The transverse-field Ising model on a ring of 4 linked tetrahedra, at Γ = 4

With Pauli matrices on 16 sites, H = C − Γ Σ Xᵢ and C = Σ J ZᵢZⱼ over 28 bonds:
J = −1 on the path 1–2–…–16, 1–3, 1–4, 1–16, 2–4, 5–7, 5–8, 6–8, 9–11, 9–12, 10–12, 13–15, 13–16, 14–16
Bound the lowest energy E₀.

Bounds are rounded outwards (lower ones down, upper ones up), and the values g(b) are rounded down before they are summed. Errors come from the printed bounds.

C is least, −28, in 2 configurations, such as all up. So −28 − 16×4 = −92 ≤ E₀ ≤ −64, the energy with every X = 1. Give each site half of its bonds' energy, of size at most ½Σ|J|. Xᵢ anticommutes with that, so E₀ ≥ −8×√(4² + 1.5²) − 8×√(4² + 2²) ≥ −69.954.

No off-diagonal element is positive, so E₀ ≥ min Hψ/ψ over configurations, for any ψ > 0 (Barta). Take ψ = r^(C/2) with r = 0.872. If flipping site i raises C by 2bᵢ, then Hψ/ψ = Σ g(bᵢ) with g(b) = −b/2 − 4×0.872ᵇ, which is at least −4.313 at b = 4, −4.153 at 3, −4.042 at 2, −3.988 at 1, −4 at 0, −4.088 at −1, −4.261 at −2, −4.533 at −3, −4.919 at −4. The worst configuration at 8 of the 20 values of C:
C | configurations | down spins of the worst | Hψ/ψ
−28 | 2 | {} | 8g(4) + 8g(3) ≥ −67.728
−24 | 12 | {1,2,3,4} | 4g(4) + 8g(3) + 4g(2) ≥ −66.644
−22 | 16 | {2} | 6g(4) + 6g(3) + 2g(2) + g(1) + g(−3) ≥ −67.401
−14 | 608 | {2,5} | 4g(4) + 4g(3) + 2g(2) + 3g(1) + g(0) + g(−3) + g(−4) ≥ −67.364
−6 | 4608 | {2,5,9} | 2g(4) + 2g(3) + 2g(2) + 5g(1) + 2g(0) + g(−3) + 2g(−4) ≥ −67.327
0 | 8400 | {4,6…11,13} | 4g(2) + 8g(1) + 4g(−4) ≥ −67.748
4 | 10,426 | {1,5,9,13} | 8g(1) + 4g(0) + 4g(−4) ≥ −67.58
12 | 82 | {1,2,5,6,9,10,13,14} | 8g(−1) + 8g(−2) ≥ −66.792
The other 12 values of C give at least −67.504, so Barta's bound is E₀ ≥ −67.748.

The eigenvector certifies −66.22228 ≤ E₀ ≤ −66.22227. It has mean X ≈ 0.96, and weight ≈ 0.0014 on the 2 minima of C. Optimized Barta and Rayleigh bounds, with sizes counted after symmetry, and errors from that upper end relative to the 2.22227 that it gains below −64:
  log ψ ∝ C (1 parameter): −67.737 (68%) and −66.207 (0.69%)
  a weight per bond (4 parameters): −67.189 (44%) and −66.209 (0.60%)
  + ZᵢZⱼ at distance 2 (6 parameters, 0.1 s): −66.749 (24%) and −66.2211 (0.053%)
  + all ZᵢZⱼ (13 parameters, 0.2 s): −66.465 (11%) and −66.22186 (0.018%)
  + any function of each bᵢ (16 parameters, 0.2 s): −66.263 (1.8%) and −66.22225 (<0.01%)
Minimizing ⟨H⟩ subject only to ⟨O†O⟩ ≥ 0 needs no enumeration. It gives −66.296 (3.3%; 41 moments) with O spanned by 1 and single Paulis, −66.296 (3.3%; 95 moments) with bond ZZ too and −66.22260 (0.015%; 607 moments, 1 s) with all bond strings.

The two simple lower bounds at other fields, each retuned:
Γ | anticommutation ≥ | r | Barta ≥ | E₀ ≤
0.25 | −28.30 | 0.44 | −28.25 | −28.14
1 | −32.32 | 0.635 | −31.35 | −30.35
3 | −55.68 | 0.832 | −53.33 | −51.23
10 | −162.48 | 0.949 | −161.27 | −160.76